Bottom of the lowest band, from local energies, in a body-centred cubic lattice with space group Im3̄m

A particle in the infinite continuum has H = −∇² + V, where

V = −0.6 C₁
C₁ = cos(x + y) + cos(x − y) + cyclic

Lengths are in units of a/2π and energies of (2πħ/a)²/2m, for a cube of side a. Reciprocal vectors G = (h, j, l) have integer entries with h + j + l even, and |G|² = h² + j² + l². Bound the least energy E₀, which is measured from V's mean. “+ cyclic” adds the two images, under x → y → z → x, of all the terms before it in its sum.

Bounds are rounded outwards (lower ones down, upper ones up). Percentages come from the printed numbers.

Term by term, V ≥ v = −(0.6×6) = −3.6. To improve on E₀ ≥ −3.6, write H = (∇ + ∇S)†·(∇ + ∇S) + ε, with S real and periodic. Here ε = V + ∇²S − |∇S|² is the local energy of exp(−S). The first term is nonnegative and annihilates exp(−S), so min ε ≤ E₀ ≤ max ε (Barta).

Build S from C₁. Each symmetrized wave C below has −∇²C = tC, so its coefficient in ∇Cᵢ·∇Cⱼ is that in CᵢCⱼ times (tᵢ + tⱼ − t)/2.

wave | t | size at most
C₁ | 2 | 6
C₂ = cos 2x + cos 2y + cos 2z | 4 | 3
C₃ = cos 2x cos y cos z + cyclic | 6 | 3
C₄ = cos(2x + 2y) + cos(2x − 2y) + cyclic | 8 | 6

C₁² = 3 + 2 C₁ + 2 C₂ + 4 C₃ + (1/2) C₄, so |∇C₁|² = 6 + 2 C₁ − 4 C₃ − C₄

For S = s₁C₁, ε has mean −6 s₁², and its terms include C₁ times −0.6 − 2 s₁ − 2 s₁².

The coefficient −0.3 would make ∇²S cancel V. Tuned for a term-by-term estimate, S = −0.17 C₁ gives
ε = −0.1734 − 0.3178 C₁ + 0.1156 C₃ + 0.0289 C₄.
The waves add up to at most 2.4270 in size, so E₀ ≥ −2.601.

Tuned for the true minimum, S = −0.23 C₁ gives
ε = −0.3174 − 0.2458 C₁ + 0.2116 C₃ + 0.0529 C₄.
At (0, 0, π/2), ε ≈ −1.126, and subdivision proves −1.220 ≤ ε ≤ 0.29 everywhere.

Since min ε is concave in S, it can be maximized numerically, and then proved by subdivision. The listed waves join S in order of their terms' sizes in the last ε above. The shortfall is measured from the upper end of −0.82871 ≤ E₀ ≤ −0.82870, which Ritz's method and a Schur complement give in 940 fully symmetric functions (the ground state is positive, so it has that symmetry).

waves in S | rounded coefficient of C₁ | E₀ ≥ | relative shortfall | time
C₁ | −0.23 | −1.220 | 47% | 46 ms
+ C₃, C₄ | −0.30 | −0.960 | 16% | 0.4 s
+ C₂ | −0.30 | −0.960 | 16% (no gain) | 0.5 s
+ 4 more from the previous row's ε | −0.34 | −0.877 | 5.8% | 0.5 s
+ 8 more from the previous row's ε | −0.36 | −0.8379 | 1.1% | 0.98 s

Second-order perturbation theory gives −0.6²×3/2 ≈ −0.5400, which is provably too high, by about 35% of |E₀|.

Scale V by λ, and compare the first row's bound and relative shortfall with those of the Schur complement on the 2 functions of least t, which lowers λV among the rest to a floor proved afresh for each λ. Barta's bounds use the unrounded coefficients.

λ | E₀ at most | floor of λV | rounded coefficient in S | Barta | Schur
0.25 | −0.039266 | −0.9 | −0.080 | −0.0864 (120%) | −0.039348 (0.21%)
1 | −0.82870 | −3.6 | −0.23 | −1.220 (47%) | −1.010 (22%)
4 | −8.22 | −14.4 | −0.51 | −8.76 (6.6%) | −12.55 (53%)
16 | −44.83 | −57.6 | −1.1 | −45.39 (1.2%) | −62.3 (39%)

Barta's bound is the higher only at λ = 4 and 16.